Where the heavier nuclei go in LiH₄⁶⁺ as a piece of the body-centred cubic lattice

Sites 1–5 are fixed at (0,0,0), (1,1,1), (2,0,2), (3,1,1) and (4,2,2), in units of 0.7/√3. Arrangement I has Li on 1; II has Li on 2; III has Li on 3. The other sites hold protons. An electron in ℝ³ has H = −½Δ − Σ Zᵢ/rᵢ in atomic units, Zᵢ being the 5 charges and rᵢ its distances to them. How do I, II and III rank by the ground energy E, and by E + U with the nuclear repulsion U?

Bounds are rounded outwards (lower ones down, upper ones up). Differences and the percentage come from the printed bounds.

First, each one's point group, its repulsion, and the upper bound from an atomic orbital exp(−Zᵢrᵢ) on the best site:
I (C₁): U = 6/0.7 + 1/√(1.96/3) + 4/√(3.92/3) + 4/√(5.39/3) + 3/√3.92 is in [17.8072, 17.8073]. Site 1 feels the potential 1/0.7 + 1/1.14 + 1/1.34 + 1/1.98 ≈ 3.56, and gives E ≤ −7.98.
II (C₁): U = 8/0.7 + 3/√(1.96/3) + 2/√(3.92/3) + 4/√(5.39/3) + 1/√3.92 is in [20.3790, 20.3791]. Site 2 feels the potential 2/0.7 + 1/0.808 + 1/1.34 ≈ 4.84, and gives E ≤ −9.17.
III (C₂): U = 8/0.7 + 1/√(1.96/3) + 6/√(3.92/3) + 2/√(5.39/3) + 1/√3.92 is in [19.9118, 19.9119]. Site 3 feels the potential 2/0.7 + 2/1.14 ≈ 4.61, and gives E ≤ −8.96.

By Lieb's monotonicity theorem, E can't fall if none of the 10 distances shrinks. No matching of equal nuclei does that for any two of I, II and III.

Write E = −k²/2. Relative to −½Δ + k²/2, each k/rᵢ has the eigenvalue 1/n on the nth shell of Sturmians (hydrogen orbitals with exponent k) about its site. Raising these to 1/(N+1) past shell N can only strengthen the attraction, and dropping them only weaken it, so finite matrices enclose E (Birman–Schwinger). The table has these enclosures, and how many of the 3 pairs they order.
N | I | II | III | by E | by E+U | time
2 | [−9.81, −6.49] | [−10.3, −7.5] | [−10.2, −7.4] | 0 | 0 | 30 ms
4 | [−8.60, −7.79] | [−9.53, −9.03] | [−9.40, −8.93] | 2 | 2 | 60 ms
6 | [−8.40, −8.11] | [−9.43, −9.26] | [−9.30, −9.13] | 2 | 3 | 0.2 s
9 | [−8.33, −8.22] | [−9.385, −9.328] | [−9.257, −9.200] | 3 | 3 | 2.3 s

With the best bounds above, the differences in E are III − II in [0.07, 0.19] and I − III in [0.87, 1.04]. So II < III < I. The widest enclosure is 11% of the least difference between II and I, 0.998. The differences in E + U are III − I in [1.06, 1.24] and II − III in [0.28, 0.40]. So I < III < II.